Testing the harmonic approximation for a rounded linear potential on the half-line

(a) A particle on the half-line x > 0, with ψ(0) = 0, has H = −d²/dx² + V with V = √(1 + x²) − 4/√(1 + x²) (ħ²/2m = 1). E₀ is its lowest energy. Let C be the estimate of E₀ from the harmonic approximation at the minimum of V. Prove or refute the claim E₀ ≥ C.
(b) As in (a), with V = √(1 + x²) − 6/√(1 + x²).
(c) As in (a), with V = √(1 + x²) − 10/√(1 + x²).

Bounds are rounded outwards (lower ones down, upper ones up), and in the proof C is rounded towards E₀. Gaps and percentages come from the rounded numbers as printed.

(a) Writing ψ = xf(x) makes f a radial function in 3 dimensions, with ∇²f = f″ + 2f′/x and weight x². Put y = 1/√(1 + x²) ∈ (0, 1], so that y′ = −xy³, x² = 1/y² − 1 and V = 1/y − 4y.

V is least at x = 0, where V ≈ −3 + (5/2)x², a 3-dimensional oscillator. So C = −3 + 3√(5/2) = 3√10/2 − 3 > 1.74.

Take f = φ = y³, so that f′/φ = −3xy². Averaging over the normalized φ², ⟨yⁿ⁺²⟩/⟨yⁿ⟩ = (n + 3)/(n + 6) and ⟨y⟩ = 32/(15π) (a ratio of beta functions), so ⟨1/y⟩ = 16/(3π), ⟨y⟩ = 32/(15π), ⟨y²⟩ = 1/2 and ⟨y⁴⟩ = 5/16. Then
  kinetic = ⟨9y² − 9y⁴⟩ = 9/2 − 45/16 = 27/16
  potential = ⟨1/y − 4y⟩ = 16/(3π) − 128/(15π) = −16/(5π)
and E₀ ≤ 27/16 − 16/(5π) < 0.67. That is less than C, so the claim is false.

A valid lower bound. For real W(x), integrating ‖f′ + Wf‖² by parts gives H = A†A + U, with A = d/dx + W and U = V + div W − W², where div W = W′ + 2W/x. As A†A ≥ 0, E₀ ≥ inf U, and a number lies under U if the difference can be written with no negative term. With W = axy, U = 1/y − a² + (2a − 4)y + a²y² + ay³, and inf U is largest near a = 1.31. For W = 4xy/3,
  div W = 8y/3 + 4y³/3 and W² = 16/9 − 16y²/9
  U = 1/y − 16/9 − 4y/3 + 16y²/9 + 4y³/3
  yU = 1 − 16y/9 − 4y²/3 + 16y³/9 + 4y⁴/3 = (4/3)(y² + 2y/3 − 5/6)² + (8/27)(y − 1/2)² ≥ 0
so E₀ ≥ 0.

So 0.00 ≤ E₀ ≤ 0.67, a gap of 21% of the zero-point energy (3.25). Numerically (uncertified) E₀ ≈ 0.249. On the same scale the lower bound misses it by 7.7%, and the upper by 13%. C ≈ 1.743 lies above the numerical E₀ by 46% of that scale.

(b) Put y = 1/√(1 + x²) ∈ (0, 1], so that y′ = −xy³, x² = 1/y² − 1 and V = 1/y − 6y.

V is least at x = 0, where V ≈ −5 + (7/2)x², a 3-dimensional oscillator. So C = −5 + 3√(7/2) = 3√14/2 − 5 > 0.61.

Take f = φ = y³, so that f′/φ = −3xy². Averaging over the normalized φ², ⟨yⁿ⁺²⟩/⟨yⁿ⟩ = (n + 3)/(n + 6) and ⟨y⟩ = 32/(15π) (a ratio of beta functions), so ⟨1/y⟩ = 16/(3π), ⟨y⟩ = 32/(15π), ⟨y²⟩ = 1/2 and ⟨y⁴⟩ = 5/16. Then
  kinetic = ⟨9y² − 9y⁴⟩ = 9/2 − 45/16 = 27/16
  potential = ⟨1/y − 6y⟩ = 16/(3π) − 64/(5π) = −112/(15π)
and E₀ ≤ 27/16 − 112/(15π) < −0.68. That is less than C, so the claim is false.

A valid lower bound. With W = x(ay + by²), U = 1/y − a² + (−2ab + 2a − 6)y + (a² − b² + b)y² + (2ab + a)y³ + (b² + 2b)y⁴, and inf U is largest near a = 2.06 and b = −0.771. For W = x(41y/20 − 3y²/4),
  div W = 41y/10 − 3y²/4 + 41y³/20 − 3y⁴/2 and W² = 1681/400 − 123y/40 − 91y²/25 + 123y³/40 − 9y⁴/16
  U = 1/y − 1681/400 + 47y/40 + 289y²/100 − 41y³/40 − 15y⁴/16
  y(U + 57/50) = 1 − 49y/16 + 47y²/40 + 289y³/100 − 41y⁴/40 − 15y⁵/16 = (y − 3/5)²[(1 − y)(61/25 + 247y/80 + 15y²/16) + 24879/100000] + (3721/100000)(y − 283/305)² ≥ 0
so E₀ ≥ −57/50 = −1.14.

So −1.14 ≤ E₀ ≤ −0.68, a gap of 12% of the zero-point energy (3.93). Numerically (uncertified) E₀ ≈ −1.071. On the same scale the lower bound misses it by 1.8%, and the upper by 9.9%. C ≈ 0.612 lies above the numerical E₀ by 43% of that scale.

(c) Put y = 1/√(1 + x²) ∈ (0, 1], so that y′ = −xy³, x² = 1/y² − 1 and V = 1/y − 10y.

V is least at x = 0, where V ≈ −9 + (11/2)x², a 3-dimensional oscillator. So C = −9 + 3√(11/2) = 3√22/2 − 9 > −1.97.

Take f = φ = y⁴, so that f′/φ = −4xy². Averaging over the normalized φ², ⟨yⁿ⁺²⟩/⟨yⁿ⟩ = (n + 5)/(n + 8) and ⟨y⟩ = 256/(105π) (a ratio of beta functions), so ⟨1/y⟩ = 64/(15π), ⟨y⟩ = 256/(105π), ⟨y²⟩ = 5/8 and ⟨y⁴⟩ = 7/16. Then
  kinetic = ⟨16y² − 16y⁴⟩ = 10 − 7 = 3
  potential = ⟨1/y − 10y⟩ = 64/(15π) − 512/(21π) = −704/(35π)
and E₀ ≤ 3 − 704/(35π) < −3.40. That is less than C, so the claim is false.

A valid lower bound. With W = x(ay + by²), U = 1/y − a² + (−2ab + 2a − 10)y + (a² − b² + b)y² + (2ab + a)y³ + (b² + 2b)y⁴, and inf U is largest near a = 2.52 and b = −0.822. For W = x(5y/2 − 4y²/5),
  div W = 5y − 4y²/5 + 5y³/2 − 8y⁴/5 and W² = 25/4 − 4y − 561y²/100 + 4y³ − 16y⁴/25
  U = 1/y − 25/4 − y + 481y²/100 − 3y³/2 − 24y⁴/25
  y(U + 47/12) = 1 − 7y/3 − y² + 481y³/100 − 3y⁴/2 − 24y⁵/25 = (y − 2/3)²[(1 − y)(221/100 + 187y/50 + 24y²/25) + 11/500] + (49/1125)(y − 3/7)² ≥ 0
so E₀ ≥ −47/12 > −3.92.

So −3.92 ≤ E₀ ≤ −3.40, a gap of 10% of the zero-point energy (5.13). Numerically (uncertified) E₀ ≈ −3.867. On the same scale the lower bound misses it by 1.0%, and the upper by 9.1%. C ≈ −1.964 lies above the numerical E₀ by 37% of that scale.